Inner projections for two particles on a sphere around a magnetic monopole, with inverse-quartic repulsion

Two charged particles on a sphere that is pierced evenly by two flux quanta have H = ½(π₁² + π₂²) + V, with V = 5/r⁴ along the chord r, for unit radius. The π are kinetic momenta, every Landau level is kept, and there is no Zeeman term. E is the lowest level with total angular momentum 0, whose states are spatially symmetric.

Bounds are rounded outwards (lower ones down, upper ones up). Gaps come from the printed numbers.

Write the state as f(r) times the free state in the lowest Landau level. On f, H = 1 + K + V, and means ⟨…⟩ have the weight r⁵ on [0, 2]. Here Krᵏ = ¼k(k + 6) rᵏ − k(k + 4) rᵏ⁻², so Kr = −5/r + (7/4)r and Kr² = −12 + 4r². Its levels are 0, 4, 10, … ⟨Krᵏ⟩ = 0 and ⟨r⟩ = 12/7 give ⟨r⁻¹⟩ = 3/5, ⟨r²⟩ = 3, ⟨r³⟩ = 16/3, ⟨r⁴⟩ = 48/5, ⟨r⁵⟩ = 192/11, ⟨r⁶⟩ = 32, ⟨r⁷⟩ = 768/13 and ⟨r⁸⟩ = 768/7.

Schwarz's inequality gives V ≥ |g⟩⟨g|/⟨g²/V⟩ for any g. Choosing g = (K − ε)f makes this weaker repulsion solvable: it lifts as many of K's levels above ε as the quadratic form G = ⟨fg⟩ + ⟨g²/V⟩ has negative directions. Try f = 1, with Kf = 0 and 1/V = r⁴/5:
⟨r⁴f²⟩ = ⟨r⁴⟩ = 48/5.
So G = (48/25)ε² − ε, negative from 0 to 0.521. Hence E − 1 ≥ 0.520.

At ε = 0.701, one level must be lifted:
f = 1 − 2.8r + 0.43r²
g = 14/r − 5.861 − 2.9372r + 1.41857r²
⟨fg⟩ ≈ −3.940000
⟨g²/V⟩ ≈ 3.939853.
G ≈ −0.000147 < 0, so E − 1 ≥ 0.701. Bazley's projection on 1, 2, 4, 8 and 16 of K's eigenfunctions gives 0.520, 0.661, 0.6996, 0.701562 and 0.70157754.

Building f from the first n of 1, r, r², …, with Rayleigh–Ritz in the same, encloses E − 1. Gaps are relative to V's shift of this level, about 0.702.
n | lower | upper | gap | time
2 | 0.688 | 0.707 | 2.7% | 9 ms
3 | 0.7010 | 0.7026 | 0.23% | 10 ms
4 | 0.70137 | 0.70220 | 0.12% | 20 ms
6 | 0.701540 | 0.701591 | 0.0073% | 20 ms
8 | 0.7015761 | 0.7015837 | 0.0011% | 40 ms
12 | 0.70157772 | 0.70157789 | 2.4×10⁻⁵% | 70 ms
16 | 0.7015777517 | 0.7015777571 | 7.7×10⁻⁷% | 0.11 s
So 1.7015777517 ≤ E ≤ 1.7015777571.